Raising a lower bound with T1 and T2 operators, a few at a time: 5 electrons in 4 orbitals of Si₄⁺ as a straight chain with spacing 2.25 Å

Si₄⁺, as a straight chain with spacing 2.25 Å. We keep 5 electrons in 4 localized ROHF/cc-pVDZ orbitals of the doublet, and freeze the other 50. Filled in the mean field: 1 = s(Si1), 2 = p(Si1) + p(Si2) + p(Si3) + p(Si4). Half filled: 3 = p(Si1) + p(Si2) − p(Si3) − p(Si4). Empty: 4 = π*(Si1–Si2).

Let a_p and b_p remove an up and a down electron from orbital p, and E_pq = a_p†a_q + b_p†b_q. Then H = Σ h_pq E_pq + ½ Σ (pq|rs) (E_pq E_rs − δ_qr E_ps) is defined by these rounded integrals, with h_pq = h_qp and (pq|rs) = (qp|rs) = (rs|pq). Any others are set to zero. That can drop small repulsion integrals. With that and the rounding, this H is only a model of the active space. Energies are in millihartree.
h11 = −1618, h22 = −1164, h33 = −1139, h44 = −1182, h23 = −150, h24 = −23, h34 = −106
(11|11) = 439, (11|22) = 165, (11|33) = 192, (11|44) = 288, (22|22) = 229, (22|33) = 205, (22|44) = 212, (33|33) = 212, (33|44) = 204, (44|44) = 287
(12|12) = 9, (13|13) = 19, (14|14) = 47, (23|23) = 76, (24|24) = 41, (34|34) = 47
(11|23) = 82, (11|24) = 39, (11|34) = 85, (22|24) = −23, (22|34) = −23, (33|24) = 2, (33|34) = −2, (44|23) = 71, (44|24) = −16, (44|34) = 24
(12|13) = 13, (12|14) = 19, (13|14) = 29, (23|24) = −12, (23|34) = 29, (24|34) = 32

E₀ is the lowest energy of this finite-basis H for 5 electrons with total spin 1/2. ⟨H⟩ is linear in the moments γ_pq = ⟨E_pq⟩ and Γ(pq|rs) = ⟨E_pq E_rs⟩ − δ_qr γ_ps, the spin-free one- and two-electron reduced density matrices (RDMs). As H is real, we can take the state to be real, with γ_pq = γ_qp and Γ(pq|rs) = Γ(rs|pq) = Γ(qp|sr). Minimizing ⟨H⟩ over all values of the moments that meet a chosen set of necessary conditions is a semidefinite program, and gives a lower bound (the variational 2-RDM method, or bootstrap).

Our operators are the excitations E_pq, the triplet excitations M_pq = √6 b_p†a_q, the singlet pairs S_pq = b_q a_p + b_p a_q, the triplet pairs T_pq = √6 a_q a_p, the hole pairs S† and T†, and c_p = √2 a_p and c†. The square roots only clear fractions. Averaging a state over all directions of its spin leaves γ and Γ unchanged, so we always do so, for trial states too. Then γ and Γ determine the averages of our operators' products, through ⟨a_p†a_q⟩ = γ_pq/2, ⟨a_p†b_r†b_s a_q⟩ = [2Γ(pq|rs) + Γ(ps|rq)]/6 and ⟨a_p†a_r†a_s a_q⟩ = [Γ(pq|rs) − Γ(ps|rq)]/6, and the same with a and b exchanged.

The N-representability conditions that we impose are:
- Sum rules, two for the number of electrons and one for the total spin: Σ γ_pp = 5, Σ_r Γ(pq|rr) = 4γ_pq and Σ Γ(pq|qp) = −4.
- The square O†O has ⟨O†O⟩ ≥ 0 for every real combination O of the operators in a chosen basis, so that their moment matrix ⟨A†B⟩ is positive semidefinite. It has a block for each type of operator, and the constant 1 counts as type E. Complete blocks give the P (S, T), Q (S†, T†) and G (E, M) conditions.

For a cubic operator O, the three-body terms cancel in the anticommutator {O†, O} = O†O + OO†, which we take as its square. So ⟨{O†, O}⟩ ≥ 0 is one more condition on the same moments (Erdahl). Cubic operators in the basis get blocks of their own, with entries ⟨{A†, B}⟩. The blocks Ec and Ma hold the products E_pq c_r (spin 1/2) and M_pq a_r (spin 3/2), and if complete they give the T2 condition. Sc and Ta hold S_pq c_r (spin 1/2) and T_pq a_r (spin 3/2), and give T1. Not all are independent, as S_pq c_r + S_qr c_p + S_rp c_q = 0.

This H is small enough to diagonalize, so we do that first. To make a trial state, we take the main kets of the exact lowest state, and optimize and round their amplitudes. This trial state, which we don't normalize, gives an upper bound. In its kets, pq creates the singlet pair a_p†b_q† + a_q†b_p†, pp creates a_p†b_p†, and a lone p creates a_p†.
ψ = 200|11 22 3⟩ − 27|11 44 3⟩ − 25|11 33 2⟩ + 20|11 44 2⟩ + 14|11 34 2⟩ + 11|11 22 4⟩ − 11|22 44 3⟩ − 10|11 23 4⟩ − 10|11 33 4⟩ + 8|22 33 4⟩
Its energy is U ≈ −4711.942, and its correlation energy, counted from its first ket, is 17.9. The orbitals hold 1.99, 1.92, 1.01 and 0.08 electrons. By the gap we mean U minus the lower bound, and by a gain or loss a rise or fall of the lower bound. We also use E₀ to judge our progress and decide when to stop.

We start with every linear and quadratic operator in the basis. The bound is then −4714.112.

At each step we look for single operators or small groups that would rule out the current minimizer, and shortlist them, mainly by cheap estimates that use ψ. We try each candidate by solving again, and keep the one that raises the bound most per operator. Those that we show or work through are picked afterwards: the winner, and a sample that favours large gains and violations. Choices are made before rounding, and ties or very near ties are broken arbitrarily. Gains, losses and computed bounds follow from the rounded gaps, so a very small gain or loss shows as zero. Moments, matrix entries, weights and other diagnostics are each rounded from unrounded values, so they can disagree in the last digits, or show as zero when small. Numbers are computed in floating point unless they are called proved. Proved bounds are rounded outwards, and the windows between them come from the printed numbers, as do percentages. By the minimizer we mean the optimal moments, taken near their analytic centre if they aren't unique.

The dual solution is a certificate: it writes ⟨H⟩ as the bound plus nonnegative terms, such as weighted squares. A term's slack is its value in ψ, so the slacks add up to the gap and show where the bound, or ψ, falls short. In a tight certificate, an operator's square can therefore have a large weight only if the operator nearly annihilates ψ. A certificate's split into squares isn't unique, so squares that we quote in different places can come from different splits. If a square averages to −v at the minimizer, forcing it up to zero should raise the bound by about kv²/2, where k is its stiffness. A new operator often gains more than that, since it allows other squares too. One extra solve gives the stiffness of every square: 1/k = gᵀ(∇²Φ)⁻¹g, where g is the gradient of that average with respect to the independent moments, and Φ = −μ Σ log det is the interior-point solver's barrier, summed over the blocks and scalar inequalities, at the central path's point with μ = gap/200.

Step 1. The gap is 2.170. We try 22 candidates, and show 9.
Slack in each block or other part of the certificate, leaving out any that rounds to zero: E 0.36, M 0.82, S 0.48, S† 0.51.
Terms with most slack, taking at most one from each block: the square of M24 + 0.5 M44 + 0.46 M34 − 0.2 M23 + … with weight 24 has 0.7; the square of S34 + 0.75 S44 + 0.7 S24 + 0.31 S33 + … with weight 33 has 0.5; the square of S33† + 0.61 S23† + 0.26 S34† − 0.24 S11† + … with weight 7.5 has 0.38.
add | lowest eigenvector of the enlarged matrix | eigenvalue −v | eigenvector's square in ψ | k | kv²/2 | gain
E23c4, E42c3, E43c2, E43c4, E44c3 | 0.9 E43c4 + 0.4 E44c3 + 0.1 E23c4 + 0.1 E42c3 + … | −0.025 | 0.013 | 1500 | 0.47 | 0.243
M22a4, M42a4, M43a4 | 0.9 M43a4 − 0.4 M42a4 + 0.2 M22a4 | −0.021 | 0.018 | 460 | 0.10 | 0.128
M23a4, M42a3, M42a4, M43a4 | 0.9 M43a4 − 0.5 M42a4 − 0.06 M23a4 + 0.06 M42a3 | −0.038 | 0.0077 | 390 | 0.28 | 0.293
M23a4, M42a4, M43a4 | 0.9 M43a4 − 0.5 M42a4 − 0.08 M23a4 | −0.029 | 0.017 | 410 | 0.17 | 0.195
M42a3, M43a4 | M43a4 + 0.06 M42a3 | −0.014 | 0.021 | 440 | 0.043 | 0.039
M43a4 | M43a4 | −0.0047 | 0.034 | 410 | 0.005 | 0.004
S22c3, S23c4, S33c4, S34c2, S44c3 | 0.6 S33c4 − 0.6 S34c2 + 0.5 S23c4 + 0.1 S22c3 + … | −0.051 | 0.012 | 590 | 0.77 | 0.612
S22c3, S23c4, S33c4, S44c3 | 0.7 S33c4 + 0.7 S23c4 + 0.1 S22c3 − 0.08 S44c3 | −0.036 | 0.0089 | 680 | 0.44 | 0.315
S24c1, S34c1 | 0.9 S24c1 + 0.4 S34c1 | −0.013 | 0.0041 | 3300 | 0.28 | 0.156
We keep S22c3, S23c4, S33c4, S34c2 and S44c3. To see why S34c2 and S22c3 go together, note that S34c2|11 34 2⟩ = S22c3|11 22 3⟩ and S34c2|11 23 4⟩ = −0.5 S22c3|11 22 3⟩. In ψ, |11 34 2⟩, |11 23 4⟩ and |11 22 3⟩ have amplitudes 14, −10 and 200, so they cancel in S34c2 − 0.095 S22c3. Its square averages to 0.034 in ψ, against 0.076 for S34c2 alone. The new certificate has S22c3 in the square of S34c2 − 0.9 S23c4 − 0.76 S33c4 − 0.19 S22c3 + …, with weight 8.6, and its cross terms with S22c3 supply 12 of the coefficient 58 of Γ(23|34) in ⟨H⟩.

Step 2. The gap is 1.558. We try 22 candidates, and show 10.
Slack by part: E 0.58, M 0.09, S 0.25, S† 0.36, Sc 0.28.
Terms with most slack: the square of E24 + 0.81 E34 + 0.18 E42 + 0.36 + … with weight 46 has 0.54; the square of S34c2 − 0.9 S23c4 − 0.76 S33c4 − 0.19 S22c3 + … with weight 8.7 has 0.27; the square of S44 + 0.55 S34 + 0.33 S33 + 0.25 S23 + … with weight 27 has 0.25.
The minimizer has Γ(24|42) = −0.027 (−0.039 in ψ; coefficient 41 in ⟨H⟩, counting every term with this moment) and Γ(44|44) = 0.069 (0.058 in ψ). For A = M42a4, B = M32a4 and C = M23a4,
⟨{A†, A}⟩ = 3γ44 − Γ(22|44) − 2Γ(24|42) − 3Γ(44|44) = 0.054
⟨{A†, B}⟩ = 3γ34 − 2Γ(22|34) − Γ(23|42) − 3Γ(34|44) = −0.069, ⟨{B†, B}⟩ = 3γ33 − 2Γ(22|33) + Γ(22|44) − Γ(23|32) − Γ(24|42) − 2Γ(33|44) − Γ(34|43) = 0.057
⟨{A†, C}⟩ = −3Γ(23|24) = −0.20, ⟨{B†, C}⟩ = −3Γ(23|23) = 0.01, ⟨{C†, C}⟩ = 3γ22 − 2Γ(22|33) − 2Γ(22|44) − Γ(23|32) − Γ(24|42) + Γ(33|44) − Γ(34|43) = 2.88
So O = A + 0.9B + 0.1C has ⟨{O†, O}⟩ = −0.033, against 0.030 in ψ.
Adding M23a4, M32a4 and M42a4 would give the enlarged matrix the lowest eigenvalue −0.020, whose eigenvector's square has stiffness 330, which suggests a gain of 0.066. They gain 0.064, though none of them helps alone.
Other candidates:
add | eigenvector | −v | in ψ | k | kv²/2 | gain
E11c2, E12c1 | 0.9 E12c1 + 0.4 E11c2 | −0.0037 | <0.00001 | 6500 | 0.044 | 0.046
M32a4, M42a3, M42a4 | 0.7 M42a4 + 0.7 M32a4 − 0.04 M42a3 | −0.019 | 0.012 | 390 | 0.070 | 0.071
S11c2, S11c3, S44c2 | 0.8 S44c2 − 0.4 S33c4 + 0.3 S34c2 − 0.2 S23c4 + … | −0.039 | 0.0068 | 340 | 0.26 | 0.393
S11c2, S11c4, S44c2 | 0.8 S44c2 − 0.3 S33c4 − 0.3 S23c4 + 0.3 S34c2 + … | −0.040 | 0.0094 | 330 | 0.26 | 0.460
S11c2, S44c2 | 0.8 S44c2 − 0.3 S33c4 + 0.3 S34c2 − 0.2 S23c4 + … | −0.036 | 0.0091 | 320 | 0.21 | 0.247
S11c4 | 0.7 S23c4 + 0.5 S33c4 − 0.4 S34c2 − 0.2 S11c4 + … | −0.011 | 0.010 | 6000 | 0.36 | 0.218
S11c4, S22c4, S33c2 | 0.8 S22c4 − 0.5 S33c2 − 0.2 S11c4 + 0.1 S44c3 + … | −0.031 | 0.018 | 390 | 0.19 | 0.412
S22c4 | 0.8 S22c4 − 0.4 S23c4 − 0.3 S33c4 + 0.09 S44c3 + … | −0.017 | 0.022 | 300 | 0.043 | 0.066
S22c4, S33c2 | 0.7 S22c4 − 0.5 S33c2 − 0.4 S23c4 + 0.2 S34c2 + … | −0.027 | 0.018 | 330 | 0.12 | 0.152
We keep S11c4, which takes three electrons from s(Si1) and π*(Si1–Si2).

Step 3. The gap is 1.340. We try 18 candidates, and show 7.
The minimizer has Γ(34|43) = −0.020 (−0.010 in ψ; coefficient 47 in ⟨H⟩) and Γ(22|44) = 0.049 (0.059 in ψ). For A = S34c2, B = S22c3, C = S44c3 and D = S11c2,
⟨{A†, A}⟩ = 4 − 2γ22 − 2γ33 − 2γ44 + Γ(22|33) + Γ(22|44) + 2Γ(33|44) + 2Γ(34|43) = 0.06588
⟨{A†, B}⟩ = 2γ24 − 2Γ(22|24) − 2Γ(23|34) − 2Γ(24|33) = 0.3916, ⟨{B†, B}⟩ = 8 − 8γ22 − 4γ33 + 4Γ(22|22) + 4Γ(22|33) = 3.84
⟨{A†, C}⟩ = 2γ24 + 2Γ(23|34) − 2Γ(24|44) = −0.3937, ⟨{B†, C}⟩ = 4Γ(24|24) = −0.982, ⟨{C†, C}⟩ = 8 − 4γ33 − 8γ44 + 4Γ(33|44) + 4Γ(44|44) = 3.86
⟨{A†, D}⟩ = 4Γ(13|14) = −0.160, ⟨{B†, D}⟩ = −4Γ(12|13) = −0.06, ⟨{C†, D}⟩ = 0, ⟨{D†, D}⟩ = 8 − 8γ11 − 4γ22 + 4Γ(11|11) + 4Γ(11|22) = 7.66
So O = A − 0.08B + 0.08C + 0.02D has ⟨{O†, O}⟩ = −0.0011, against 0.0067 in ψ.
Adding S11c2 would give eigenvalue −0.0043 and stiffness 14000, so we expect 0.13. It gains 0.085.
Other candidates:
add | eigenvector | −v | in ψ | k | kv²/2 | gain
E11c2, E12c1 | 0.9 E12c1 + 0.4 E11c2 | −0.0043 | <0.00001 | 7800 | 0.072 | 0.050
E11c3, E13c1 | 0.9 E13c1 + 0.4 E11c3 | −0.0021 | <0.00001 | 16000 | 0.035 | 0.033
M22a4, M32a4, M42a4 | 0.7 M42a4 + 0.7 M32a4 − 0.3 M22a4 | −0.025 | 0.0010 | 460 | 0.14 | 0.114
S11c2, S44c2 | 0.8 S44c2 − 0.3 S33c4 + 0.3 S34c2 − 0.2 S23c4 + … | −0.034 | 0.0081 | 330 | 0.19 | 0.242
S22c4 | S22c4 − 0.2 S34c2 − 0.2 S11c4 − 0.06 S33c4 + … | −0.017 | 0.021 | 360 | 0.052 | 0.082
S22c4, S33c2 | 0.8 S22c4 − 0.5 S33c2 − 0.2 S11c4 + 0.1 S44c3 + … | −0.028 | 0.017 | 390 | 0.15 | 0.194
We keep S11c2 and S44c2. The new certificate has S11c2 in the square of S34c2 + 0.96 S44c2 − 0.91 S33c4 + 0.09 S11c2 + …, with weight 4.8.

Step 4. The gap is 1.098. We try 20 candidates, and show 9.
Slack by part: E 0.37, M 0.02, S 0.22, S† 0.23, Sc 0.26.
The minimizer has Γ(44|44) = 0.0675 (0.058 in ψ), Γ(34|43) = −0.0158 (−0.010 in ψ; coefficient 47 in ⟨H⟩), Γ(34|44) = 0.0162 (0.0134 in ψ; coefficient 48 in ⟨H⟩), γ44 = 0.0822, Γ(33|33) = 0.046, Γ(33|34) = −0.0283 and Γ(33|44) = 0.0714. For O = E43c3 + E43c4 + 0.5 E44c3,
⟨{O†, O}⟩ = [γ44 + Γ(33|33) − Γ(33|44)] + [2γ44 + Γ(33|44) + 2Γ(34|43) − Γ(44|44)] + 0.25[2γ44 + 2Γ(44|44)] + 2[Γ(33|34) − 2Γ(34|44)] + [Γ(33|34) + Γ(34|44)] − [γ44 + Γ(44|44)] = 0.0568 + 0.1367 + 0.0749 − 0.1214 − 0.0121 − 0.1497 = −0.0148, against 0.022 in ψ.
Adding E43c3, E43c4 and E44c3 would give eigenvalue −0.0066 and stiffness 2700, so we expect 0.059. They gain 0.060, though none of them helps alone.
Other candidates:
add | eigenvector | −v | in ψ | k | kv²/2 | gain
E11c2, E12c1 | 0.9 E12c1 + 0.4 E11c2 | −0.0048 | <0.00001 | 11000 | 0.13 | 0.072
E11c4, E14c1 | 0.9 E14c1 + 0.4 E11c4 | −0.0010 | <0.00001 | 43000 | 0.022 | 0.019
M22a4, M32a4, M42a4 | 0.7 M42a4 + 0.6 M32a4 − 0.2 M22a4 | −0.029 | 0.0031 | 980 | 0.41 | 0.354
M23a4, M32a4, M42a4 | 0.8 M42a4 + 0.6 M32a4 + 0.04 M23a4 | −0.023 | 0.013 | 580 | 0.15 | 0.119
M33a4, M43a4 | M43a4 − 0.05 M33a4 | −0.0022 | 0.024 | 690 | 0.002 | 0.002
M42a4, M43a4 | M43a4 − 0.3 M42a4 | −0.0022 | 0.028 | 590 | 0.001 | 0.001
S22c4 | 0.9 S22c4 − 0.3 S44c2 − 0.2 S11c4 − 0.1 S33c4 + … | −0.022 | 0.021 | 370 | 0.090 | 0.112
S33c2 | 0.8 S44c2 + 0.5 S33c2 − 0.4 S33c4 − 0.1 S23c4 + … | −0.015 | 0.0074 | 750 | 0.084 | 0.098
We keep M22a4, M32a4 and M42a4. The new certificate has M22a4 in the square of M42a4 + 0.99 M32a4 − 0.43 M22a4, with weight 8.4, and its cross terms with M22a4 supply −22 of the coefficient −46 of γ24 in ⟨H⟩.

Step 5. The gap is 0.744. We try 22 candidates, and show 9.
Terms with most slack: the square of S34c2 − 0.64 S23c4 − 0.48 S33c4 + 0.45 S44c2 + … with weight 13 has 0.20; the square of S44 + 0.53 S34 + 0.34 S33 + 0.21 S23 + … with weight 27 has 0.19.
The minimizer has Γ(13|31) = −1.005 (−1.000 in ψ; coefficient 19 in ⟨H⟩). For A = E13c1 and B = E11c3,
⟨{A†, A}⟩ = 2γ11 − Γ(11|11) + Γ(11|33) + 2Γ(13|31) = 1.9861
⟨{A†, B}⟩ = −γ11 − Γ(11|11) = −3.9768, ⟨{B†, B}⟩ = 2γ11 + 2Γ(11|11) = 7.954
So O = A + 0.5B has ⟨{O†, O}⟩ = −0.0022, against 0 in ψ.
Adding E11c3 and E13c1 would give eigenvalue −0.0018 and stiffness 7300, so we expect 0.012. They gain 0.009, though neither helps alone.
Other candidates:
add | eigenvector | −v | in ψ | k | kv²/2 | gain
E11c2, E12c1 | 0.9 E12c1 + 0.4 E11c2 | −0.0025 | <0.00001 | 4300 | 0.013 | 0.012
M11a4 | 0.7 M11a4 + 0.5 M32a4 + 0.5 M42a4 − 0.2 M22a4 | −0.0017 | 0.00053 | 6500 | 0.009 | 0.010
M22a3, M42a3, M43a4 | 0.7 M43a4 − 0.6 M42a4 − 0.2 M32a4 + 0.2 M22a4 + … | −0.013 | 0.0042 | 1000 | 0.085 | 0.146
M22a3, M43a4 | 0.7 M43a4 − 0.5 M42a4 + 0.3 M22a4 + 0.3 M22a3 + … | −0.011 | 0.0038 | 1200 | 0.073 | 0.093
M23a4, M42a3, M43a4 | 0.8 M43a4 − 0.6 M42a4 − 0.2 M32a4 + 0.09 M22a4 + … | −0.016 | 0.0036 | 780 | 0.10 | 0.181
M42a3, M43a4 | 0.7 M43a4 − 0.6 M42a4 − 0.3 M32a4 + 0.2 M22a4 + … | −0.011 | 0.0061 | 1200 | 0.073 | 0.141
S22c4 | 0.9 S22c4 − 0.3 S33c4 − 0.2 S34c2 − 0.2 S11c4 + … | −0.0086 | 0.019 | 320 | 0.012 | 0.015
S23c1, S24c1, S34c1 | 0.8 S24c1 + 0.6 S34c1 + 0.06 S23c1 | −0.011 | 0.0012 | 3400 | 0.21 | 0.144
We keep M42a3 and M43a4. The new certificate has M42a3 in the square of M42a4 + 0.83 M32a4 − 0.55 M43a4 − 0.06 M42a3 + …, with weight 13.

Step 6. The gap is 0.603. We try 12 candidates, and show 7.
Slack by part: E 0.07, M 0.02, S 0.19, S† 0.07, Ma 0.06, Sc 0.19.
The minimizer has Γ(33|44) = 0.075 (0.067 in ψ) and Γ(24|43) = −0.0003 (0.0027 in ψ; coefficient 64 in ⟨H⟩). For A = M43a4, B = M42a4, C = M42a3 and D = M23a4,
⟨{A†, A}⟩ = 3γ44 − Γ(33|44) − 2Γ(34|43) − 3Γ(44|44) = 0.0318
⟨{A†, B}⟩ = −Γ(23|44) − 2Γ(24|43) = 0.0255, ⟨{B†, B}⟩ = 3γ44 − Γ(22|44) − 2Γ(24|42) − 3Γ(44|44) = 0.0986
⟨{A†, C}⟩ = Γ(23|34) − Γ(24|33) + 3Γ(24|44) = −0.1879, ⟨{B†, C}⟩ = Γ(22|34) − Γ(23|42) − 3Γ(34|44) = 0.124, ⟨{C†, C}⟩ = 3γ44 + Γ(22|33) − 2Γ(22|44) − Γ(23|32) − Γ(24|42) − 2Γ(33|44) − Γ(34|43) = 2.92
⟨{A†, D}⟩ = 3γ24 − Γ(23|34) − 2Γ(24|33) − 3Γ(24|44) = 0.149, ⟨{B†, D}⟩ = −3Γ(23|24) = −0.176, ⟨{C†, D}⟩ = 3Γ(24|24) = −0.74, ⟨{D†, D}⟩ = 3γ22 − 2Γ(22|33) − 2Γ(22|44) − Γ(23|32) − Γ(24|42) + Γ(33|44) − Γ(34|43) = 2.86
So O = A − 0.4B + 0.07C − 0.06D has ⟨{O†, O}⟩ = −0.0016, against 0.0055 in ψ.
Adding M23a4 would give eigenvalue −0.0030 and stiffness 4500, so we expect 0.020. It gains 0.040.
Other candidates:
add | eigenvector | −v | in ψ | k | kv²/2 | gain
M11a2, M11a3 | 0.8 M11a3 − 0.6 M11a2 − 0.05 M32a4 − 0.04 M42a4 + … | −0.0039 | 0.00001 | 680 | 0.005 | 0.007
M22a3 | 0.8 M43a4 − 0.5 M42a4 + 0.3 M22a4 + 0.3 M22a3 + … | −0.0011 | 0.0040 | 3300 | 0.002 | 0.005
M32a3 | 0.7 M42a4 + 0.7 M32a4 − 0.2 M43a4 − 0.02 M32a3 + … | −0.00040 | 0.0022 | 26000 | 0.002 | 0.006
S11c3 | 0.6 S34c2 − 0.6 S33c4 − 0.5 S23c4 + 0.03 S11c3 + … | −0.0027 | 0.0046 | 6900 | 0.025 | 0.045
S22c4 | 0.8 S22c4 − 0.4 S33c4 − 0.2 S23c4 + 0.2 S44c2 + … | −0.0066 | 0.019 | 200 | 0.004 | 0.005
S24c1, S34c1 | 0.9 S24c1 + 0.4 S34c1 | −0.0068 | 0.0038 | 2600 | 0.060 | 0.044
We keep S11c3.

Step 7. The gap is 0.558. We try 11 candidates, and show 7.
(a) The minimizer has Γ(33|44) = 0.075 (0.067 in ψ) and Γ(24|43) = −0.0008 (0.0027 in ψ; coefficient 64 in ⟨H⟩). For A = M43a4, B = M42a4, C = M42a3 and D = M23a4,
⟨{A†, A}⟩ = 3γ44 − Γ(33|44) − 2Γ(34|43) − 3Γ(44|44) = 0.0320
⟨{A†, B}⟩ = −Γ(23|44) − 2Γ(24|43) = 0.0261, ⟨{B†, B}⟩ = 3γ44 − Γ(22|44) − 2Γ(24|42) − 3Γ(44|44) = 0.0986
⟨{A†, C}⟩ = Γ(23|34) − Γ(24|33) + 3Γ(24|44) = −0.188, ⟨{B†, C}⟩ = Γ(22|34) − Γ(23|42) − 3Γ(34|44) = 0.128, ⟨{C†, C}⟩ = 3γ44 + Γ(22|33) − 2Γ(22|44) − Γ(23|32) − Γ(24|42) − 2Γ(33|44) − Γ(34|43) = 2.92
⟨{A†, D}⟩ = 3γ24 − Γ(23|34) − 2Γ(24|33) − 3Γ(24|44) = 0.148, ⟨{B†, D}⟩ = −3Γ(23|24) = −0.178, ⟨{C†, D}⟩ = 3Γ(24|24) = −0.74, ⟨{D†, D}⟩ = 3γ22 − 2Γ(22|33) − 2Γ(22|44) − Γ(23|32) − Γ(24|42) + Γ(33|44) − Γ(34|43) = 2.86
So O = A − 0.5B + 0.07C − 0.06D has ⟨{O†, O}⟩ = −0.0024, against 0.0071 in ψ.
Adding M23a4 would give eigenvalue −0.0031 and stiffness 3800, so we expect 0.018. It gains 0.038.
(b) The minimizer has Γ(11|23) = 0.186 (0.206 in ψ; coefficient 164 in ⟨H⟩) and Γ(22|44) = 0.054 (0.059 in ψ). For A = S24c1 and B = S34c1,
⟨{A†, A}⟩ = 4 − 2γ11 − 2γ22 − 2γ44 + Γ(11|22) + Γ(11|44) + 2Γ(22|44) + 2Γ(24|42) = 0.018
⟨{A†, B}⟩ = −2γ23 + Γ(11|23) + 2Γ(23|44) + 2Γ(24|43) = −0.051, ⟨{B†, B}⟩ = 4 − 2γ11 − 2γ33 − 2γ44 + Γ(11|33) + Γ(11|44) + 2Γ(33|44) + 2Γ(34|43) = 0.103
So O = A + 0.5B has ⟨{O†, O}⟩ = −0.0073, against 0.0050 in ψ.
Adding S24c1 and S34c1 would give eigenvalue −0.0065 and stiffness 2700, so we expect 0.057. They gain 0.042, though neither helps alone.
Gains from other candidates: M11a4 → 0.002; M22a3 → 0.006; S22c4 → 0.008; S23c1, S24c1 and S34c1 → 0.078; S33c2 → 0.003.
We keep M23a4.

Step 8. The gap is 0.520. We try 14 candidates, and show 4.
Gains from some candidates: M11a3 → 0.007; M32a3 → 0.018; S23c1, S24c1 and S34c1 → 0.059; S33c2 → 0.002.
A larger group can help where its members can't. So when progress is slow, we may also add many of a block's operators at once, and repeatedly drop those that the certificate needs least. Of the groups along the way that are small enough for one step (never over 14) and keep over 15% of the gain that the pruning starts with, we take the one that gains most per operator. Blocks that are hardly violated or lack fewer than four operators are left out. A dash means that the operators added gain too little to be worth pruning, or that pruning left no such group.
block | lowest eigenvalue if complete | missing operators | gain from all | group left by pruning | its gain | per operator
Ec | −0.010 | 64 | 0.343 | E11c3, E13c1, E22c4, E23c4, E24c3, E33c4, E34c2, E42c2, E42c3, E43c2, E43c3, E43c4, E44c3, E44c4 | 0.074 | 0.0053
Ma | −0.0058 | 18 | 0.027 | – | – | –
Sc | −0.016 | 15 | 0.229 | S22c1, S23c1, S24c1, S33c1, S34c1, S44c1 | 0.214 | 0.036
We keep S22c1, S23c1, S24c1, S33c1, S34c1 and S44c1.

Step 9. The gap is 0.306. We try 13 candidates, and show 8.
Terms with most slack: the square of S34c2 − 0.57 S23c4 − 0.41 S33c4 + 0.38 S44c2 + … with weight 14 has 0.14; the square of M14 − 0.09 M12 − 0.06 M41 − 0.04 M31 + … with weight 33 has 0.038; the square of M42a4 + 0.77 M32a4 − 0.58 M43a4 − 0.32 M22a4 + … with weight 12 has 0.038.
add | eigenvector | −v | in ψ | k | kv²/2 | gain
E11c2, E12c1 | 0.9 E12c1 + 0.4 E11c2 | −0.0015 | <0.00001 | 4300 | 0.005 | 0.003
E11c3, E13c1 | 0.9 E13c1 + 0.4 E11c3 | −0.00064 | <0.000001 | 4100 | 0.001 | 0.001
M11a4 | 0.7 M11a4 + 0.5 M32a4 + 0.4 M42a4 − 0.2 M22a4 + … | −0.0014 | 0.00083 | 5300 | 0.005 | 0.003
M22a3 | 0.7 M32a4 + 0.6 M42a4 + 0.4 M22a3 + 0.1 M43a4 + … | −0.0015 | 0.0015 | 3700 | 0.004 | 0.009
M32a3 | 0.7 M32a4 + 0.6 M42a4 + 0.2 M43a4 − 0.019 M32a3 + … | −0.00038 | 0.0020 | 8800 | 0.001 | 0.005
M33a4 | M43a4 − 0.3 M42a4 + 0.06 M42a3 − 0.022 M33a4 + … | −0.00044 | 0.0049 | 5800 | 0.001 | 0.003
S22c4 | 0.6 S23c4 + 0.5 S33c4 + 0.5 S22c4 − 0.2 S44c2 + … | −0.0014 | 0.0052 | 1400 | 0.001 | 0.003
S33c2 | 0.8 S34c2 − 0.4 S23c4 − 0.2 S33c4 − 0.2 S33c2 + … | −0.00062 | 0.0039 | 13000 | 0.002 | 0.005
We keep M22a3.

Step 10. The gap is 0.297. We try 14 candidates, and show 7.
add | eigenvector | −v | in ψ | k | kv²/2 | gain
E11c2, E12c1 | 0.9 E12c1 + 0.4 E11c2 | −0.0014 | <0.00001 | 4300 | 0.004 | 0.002
E11c3, E13c1 | 0.9 E13c1 + 0.4 E11c3 | −0.00053 | <0.000001 | 4100 | 0.001 | 0.000
M11a2, M11a3 | 0.7 M11a3 + 0.5 M11a2 − 0.4 M22a3 − 0.3 M22a4 + … | −0.0013 | 0.00028 | 2700 | 0.002 | 0.003
M11a4 | 0.7 M11a4 + 0.4 M42a4 + 0.4 M32a4 − 0.3 M22a4 + … | −0.0012 | 0.00040 | 4100 | 0.003 | 0.002
M33a4 | 0.7 M42a4 + 0.6 M32a4 − 0.5 M43a4 + 0.015 M33a4 + … | −0.00020 | 0.0014 | 120000 | 0.002 | 0.004
S22c4 | 0.6 S33c4 + 0.5 S22c4 + 0.4 S23c4 − 0.3 S44c2 + … | −0.0036 | 0.0057 | 1700 | 0.011 | 0.025
S33c2 | 0.8 S34c2 − 0.5 S23c4 − 0.3 S33c2 − 0.1 S44c2 + … | −0.0014 | 0.0028 | 5100 | 0.005 | 0.008
We keep S22c4. Since S22c4 takes an electron from the nearly empty π*(Si1–Si2), and its adjoint puts an electron into the nearly full orbital 2, both nearly annihilate ψ, and its square averages to only 0.049 there. The new certificate has S22c4 in the square of S34c2 − 0.92 S23c4 − 0.68 S33c4 − 0.37 S22c4 + …, with weight 8.1, and its cross terms with S22c4 supply 23 of the coefficient 142 of Γ(23|44) in ⟨H⟩.

Step 11. The gap is 0.272. We try 13 candidates.
Slack by part: E 0.030, M 0.030, S† 0.039, T† 0.014, Ma 0.035, Sc 0.124.
As a check, we then solve for each operator not yet in block Ma, with these gains: M11a2 → 0.001; M11a3 → 0.001; M11a4 → 0.001; M12a3 → 0.000; M12a4 → 0.000; M13a4 → 0.000; M21a2 → 0.000; M21a3 → 0.000; M21a4 → 0.000; M31a2 → 0.000; M31a3 → 0.000; M31a4 → 0.000; M32a3 → 0.001; M33a4 → 0.004; M41a2 → 0.000; M41a3 → 0.000; M41a4 → 0.000.
And for each not yet in block Sc: S12c3 → 0.000; S12c4 → 0.000; S13c2 → 0.000; S13c4 → 0.000; S14c2 → 0.000; S14c3 → 0.000; S24c3 → 0.000; S33c2 → 0.011.
The best of these is also the best of our candidates. We keep S33c2.

Step 12. The gap is 0.261. We try 13 candidates, and show 6.
add | eigenvector | −v | in ψ | k | kv²/2 | gain
E11c2, E12c1 | 0.9 E12c1 + 0.4 E11c2 | −0.00093 | <0.000001 | 5100 | 0.002 | 0.002
M11a2, M11a3 | 0.6 M11a3 + 0.6 M11a2 − 0.3 M22a3 − 0.3 M32a4 + … | −0.0010 | 0.00033 | 5700 | 0.003 | 0.004
M11a2, M11a3, M11a4 | 0.5 M11a3 + 0.5 M11a2 − 0.4 M11a4 − 0.4 M32a4 + … | −0.0011 | 0.00039 | 5100 | 0.003 | 0.005
M11a2, M11a3, M32a3 | 0.6 M11a3 + 0.5 M11a2 − 0.4 M22a3 − 0.3 M32a4 + … | −0.0011 | 0.00030 | 3800 | 0.002 | 0.005
M11a4 | 0.7 M11a4 + 0.5 M42a4 + 0.4 M32a4 + 0.2 M22a3 + … | −0.00067 | 0.00048 | 8400 | 0.002 | 0.003
M33a4 | 0.6 M42a4 + 0.5 M32a4 − 0.5 M43a4 + 0.018 M33a4 + … | −0.00028 | 0.0016 | 84000 | 0.003 | 0.005
We keep M33a4.

At step 9 we also tried adding many operators at once and pruning them, but got no better small group. With 25 operators added, the bound is −4712.198 and the gap is 0.256. We stop here, after trying two more steps and undoing them, because they gain little per operator. The first one's best candidate, M11a2 and M11a3, would gain 0.002, which is only 0.0010 per operator. Adding many operators at once and pruning them gives no better small group.

To judge what completing one block would gain, we can add up kv²/2 over the negative eigenvectors that it would have at the last minimizer:
block | lowest eigenvalue | Σ kv²/2 | gain
Ec | −0.0054 | 0.40 | 0.197
Ma | −0.0010 | 0.002 | 0.003
Sc | −0.0000067 | <0.001 | 0.000
Ta | 0.014 | 0 | 0.000
Completing every cubic block would leave a gap of 0.059.

To see which of the first 11 choices still matter, we take each out of the final basis in turn:
operators | gain when added | loss if removed now
S22c3, S23c4, S33c4, S34c2, S44c3 | 0.612 | 0.621
S11c4 | 0.218 | 0.081
S11c2, S44c2 | 0.242 | 0.055
M22a4, M32a4, M42a4 | 0.354 | 0.121
M42a3, M43a4 | 0.141 | 0.072
S11c3 | 0.045 | 0.014
M23a4 | 0.038 | 0.042
S22c1, S23c1, S24c1, S33c1, S34c1, S44c1 | 0.214 | 0.247
M22a3 | 0.009 | 0.031
S22c4 | 0.025 | 0.029
S33c2 | 0.011 | 0.012

Call an orbital full if it holds over 1.5 electrons in ψ, empty if under 0.5, and otherwise half-full. This is what the bound loses when a whole class of operators is taken out of the basis, leaving aside the constant and any linear operators:
block | takes electrons from | puts them into | operators | loss
Ma | full, half-full | full | 1 | 0.031
Ma | empty, full | full | 1 | 0.001
Ma | empty, half-full | full | 1 | 0.042
Ma | empty, full | half-full | 1 | 0.055
Ma | empty, half-full | half-full | 1 | 0.005
Ma | full, half-full | empty | 1 | 0.058
Ma | empty, full | empty | 1 | 0.065
Ma | empty, half-full | empty | 1 | 0.041
Sc | full, full, full | – | 2 | 0.176
Sc | full, full, half-full | – | 3 | 0.623
Sc | empty, full, full | – | 3 | 0.142
Sc | empty, full, half-full | – | 3 | 0.808
Sc | full, half-full, half-full | – | 2 | 0.121
Sc | empty, half-full, half-full | – | 1 | 0.041
Sc | empty, empty, full | – | 2 | 0.170
Sc | empty, empty, half-full | – | 1 | 0.288

The sum-of-squares certificate for the conditions that we chose, rounded to rational numbers and verified in exact arithmetic, proves E₀ ≥ −4712.198. These are some of its main squares:
weight | operator | slack
99 | S11† + 0.13 S23† + 0.12 S34† + 0.12 S24† + … | 0.015
25 | S44c1 + 0.25 S34c1 + 0.2 S23c1 + 0.17 S33c1 + … | 0.004
17 | S24c1 + 0.89 S34c1 + 0.11 S23c1 + 0.03 S33c1 + … | 0.001
12 | S23c4 + 0.45 S33c4 + 0.36 S22c4 − 0.3 S44c2 + … | 0.071
11 | S34c2 + 0.38 S22c4 − 0.31 S33c2 − 0.14 S22c3 + … | 0.056
9.5 | M42a4 + 0.89 M32a4 − 0.68 M43a4 + 0.54 M22a3 + … | 0.032
Note that S44c1|11 44 2⟩ = −2 S23c1|11 22 3⟩. These kets have amplitudes 20 and 200 in ψ, so they cancel in S44c1 + 0.2 S23c1. Its square averages to 0.11 in ψ, against 0.21 for S44c1 alone.
Note that S34c1|11 34 2⟩ = −2 S23c1|11 22 3⟩ and S34c1|11 23 4⟩ = S23c1|11 22 3⟩. In ψ, |11 34 2⟩, |11 23 4⟩ and |11 22 3⟩ have amplitudes 14, −10 and 200, so they cancel in S34c1 + 0.19 S23c1. Its square averages to 0.030 in ψ, against 0.11 for S34c1 alone.
Since M32a4 takes an electron from the nearly empty π*(Si1–Si2), and its adjoint puts an electron into the nearly full orbital 2, both nearly annihilate ψ, and its square averages to only 0.10 there.

With the trial state, we have proved −4712.198 ≤ E₀ ≤ −4711.941, a window of 0.257, or 1.4% of ψ's correlation energy. Our earlier diagonalization gave E₀ ≈ −4711.988, so the lower bound is off by 0.210 and the upper by 0.047.